Boundary terms in a cluster bound for the spinless t–V model on a chain with hexagons and five sites per cell at n = 1/2

Spinless fermions move on an infinite one-dimensional lattice with sites A, B, C, D and E in each cell. Each cell's bonds, with the far end's cell offset in brackets, are of three types:
  α: A–B, B–C
  β: C–E, E–A(1)
  γ: D–E, E–D(1)
Coordination numbers are 2 for A, B, C and D, and 4 for E.

  H = Σ_bonds [−t T_ij + V q_i q_j],

with T_ij = c†_i c_j + h.c. and q_i = n_i − ½. Here t = 1 and V = 1. There are n = 1/2 fermions per site, or 5/2 per cell, and e is the ground-state energy per site.

Take the cluster B0 C0 D0 E0 A1 B1 C1 D1 E1, with sites numbered 1 to 9 in that order. Sites are named by position, so B1 is site B of cell 1. Which equalities between the means of equivalent operators raise its lower bound on e most, starting from equal weights?

Bounds are rounded outwards (lower ones down, upper ones up). Gaps and percentages come from the printed numbers.

Averaging a ground state over the lattice's symmetries keeps its energy and gives equivalent terms equal means. The equivalent sites are A ~ C. So if a cluster operator h has the same total coefficient, for each type of term, as one cell of H, then 5e = ⟨h⟩, which is at least the lowest level λ of h over all sectors of particle number. Particle–hole symmetry makes a chemical potential unnecessary. A cluster's means refer to the lowest state of h, or to a mixture if there are several. The cluster has the bonds α 12 56 67, β 24 45 79, γ 34 48 89. Equal weights give
  h = −(2/3)(T_12 + T_24 + T_34 + T_45 + T_48 + T_56 + T_67 + T_79 + T_89) + (2/3)(q_1 q_2 + q_2 q_4 + q_3 q_4 + q_4 q_5 + q_4 q_8 + q_5 q_6 + q_6 q_7 + q_7 q_9 + q_8 q_9),
and e ≥ −0.8731. The largest sector has 126 states. Some of the means that should agree are (uncertified)
  T_12 0.944, T_56 0.708, T_67 0.615;
  q_1 q_2 −0.228, q_5 q_6 −0.148, q_6 q_7 −0.122;
  T_24 0.309, T_45 0.471, T_79 0.615;
  q_2 q_4 −0.047, q_4 q_5 −0.083, q_7 q_9 −0.122;
  T_34 0.607, T_48 0.471, T_89 0.708;
  q_3 q_4 −0.118, q_4 q_8 −0.083, q_8 q_9 −0.148.

Upper bounds come from trial states. Uncorrelated sites, filled at random, have energy 0. A Hartree–Fock state in a quadrupled cell (densities that differ by up to 0.47 on equivalent sites) gives e ≤ −0.7518. A matrix-product state of bond dimension 16 gives e ≤ −0.7605. A gap is the distance from a lower bound to −0.7605, relative to the energy 0.7605 gained over the uncorrelated sites.

If operators F and G are equivalent in the lattice, a multiple of F − G may be added to h, and the best one forces ⟨F⟩ = ⟨G⟩. For the five types of operator whose means disagree most, among simple ones on up to three orbitals, imposing just the most violated relation gives
  T_12 − T_67, with mean 0.329: e ≥ −0.8503;
  T_79 − T_24, with mean 0.306: e ≥ −0.8636;
  T_89 − T_48, with mean 0.237: e ≥ −0.8690;
  T_26 − T_15, with mean 0.112: e ≥ −0.8724;
  q_6 q_7 − q_1 q_2, with mean 0.106: e ≥ −0.8519.
Each step below makes such trials and keeps the best, reoptimizing all coefficients. An arrow is a translation, and ~ another symmetry.
step | F | G | their sites | ⟨F⟩, ⟨G⟩ before | both after | lower bound | its rise as a share of the starting gap
1 | T_12 | T_67 | B0 C0 → B1 C1 | 0.944, 0.615 | 0.807 | −0.8503 | 20%
2 | q_5 q_6 | q_1 q_2 | A1 B1 ~ B0 C0 | −0.090, −0.211 | −0.132 | −0.8350 | 14%
3 | T_89 | T_48 | D1 E1 ~ E0 D1 | 0.773, 0.414 | 0.589 | −0.8238 | 10%
4 | T_47 | T_59 | E0 C1 ~ A1 E1 | −0.143, −0.430 | −0.243 | −0.8130 | 10%
5 | T_79 | T_45 | C1 E1 ~ E0 A1 | 0.641, 0.394 | 0.486 | −0.8047 | 7.4%
6 | T_48 | T_34 | E0 D1 ~ D0 E0 | 0.598, 0.394 | 0.523 | −0.7998 | 4.4%
7 | q_3 q_4 | q_8 q_9 | D0 E0 → D1 E1 | −0.105, −0.172 | −0.119 | −0.7898 | 8.9%
8 | T_12 | T_56 | B0 C0 ~ A1 B1 | 0.716, 0.593 | 0.665 | −0.7875 | 2.0%
9 | T_79 | T_24 | C1 E1 → C0 E0 | 0.462, 0.340 | 0.414 | −0.7857 | 1.6%
10 | q_5 T_28 | q_2 T_35 | A1 C0 D1 ~ C0 D0 A1 | 0.025, −0.038 | −0.012 | −0.7851 | 0.5%
11 | q_4 q_5 | q_7 q_9 | E0 A1 ~ C1 E1 | −0.075, −0.127 | −0.088 | −0.7815 | 3.2%
12 | q_2 q_3 | q_7 q_8 | C0 D0 → C1 D1 | 0.094, 0.061 | 0.065 | −0.7804 | 1.0%

At step 7 the largest mismatch, 0.110 between T_12 and T_56, would have gained 0.0019, against 0.0100 for the one kept. Steps 4, 10 and 12 bring in operators that h did not contain. Rounded to three decimals, the final certificate adds to h
  0.397(T_12 − T_67) + 0.667(q_5 q_6 − q_1 q_2) + 0.581(T_89 − T_48) + 0.182(T_47 − T_59) + 0.313(T_79 − T_45) + 0.189(T_48 − T_34) + 0.832(q_3 q_4 − q_8 q_9) + 0.27(T_12 − T_56) + 0.151(T_79 − T_24) + 0.074(q_5 T_28 − q_2 T_35) + 0.593(q_4 q_5 − q_7 q_9) + 0.232(q_2 q_3 − q_7 q_8).
With 0, 1, 2, … fermions the lowest levels are about 1.50, −1.93, −3.902, −3.902, −3.902, −3.902, −3.902, −3.902, −1.93, 1.50. The proved minimum gives e ≥ −3.9025/5 = −0.7805. A separate certificate, not shown, has less rounded coefficients, and its own minimum over all particle numbers gives −0.7804.

Optimizing the weights of H's terms imposes 12 relations and gives −0.7850. Whole families add to that:
family | more relations | lower bound | share of that gap closed
+ q_k T_ij | 31 | −0.7766 | 34%
+ T_ij | 4 | −0.7789 | 25%
+ q_i q_j | 9 | −0.7814 | 15%
+ the families on up to two orbitals together | 13 | −0.7769 | 33%
+ the families on up to three orbitals together | 44 | −0.7754 | 39%
The single families' largest mismatches at the optimized weights are q_5 T_69 0.097 against q_7 T_46 0.043; T_47 −0.127 against T_59 −0.315; q_4 q_7 −0.032 against q_5 q_9 −0.063.
The last row took 3 s from a warm start, and the twelve chosen relations reach 95% of its gain over their starting point.

The gap 0.0149 of the best bound splits among the terms of H by the difference of their uncertified means:
term | coefficient per site | mean in the bound | in the best trial state | part of the gap
T_ij on α bonds | −0.4 | 0.6656 | 0.6694 | −0.0015
q_i q_j on α bonds | 0.4 | −0.1406 | −0.1355 | 0.0020
T_ij on β bonds | −0.4 | 0.4092 | 0.4395 | −0.0121
q_i q_j on β bonds | 0.4 | −0.0848 | −0.0702 | 0.0058
T_ij on γ bonds | −0.4 | 0.5243 | 0.5026 | 0.0087
q_i q_j on γ bonds | 0.4 | −0.1141 | −0.0840 | 0.0120

Result: −0.7754 ≤ e ≤ −0.7605, a gap of 2.0%. The lower bound comes from adding the families on up to three orbitals together, by a separate certificate that is not shown. The best mean-field energy found, −0.7518, is too high by 0.0087 to 0.0236.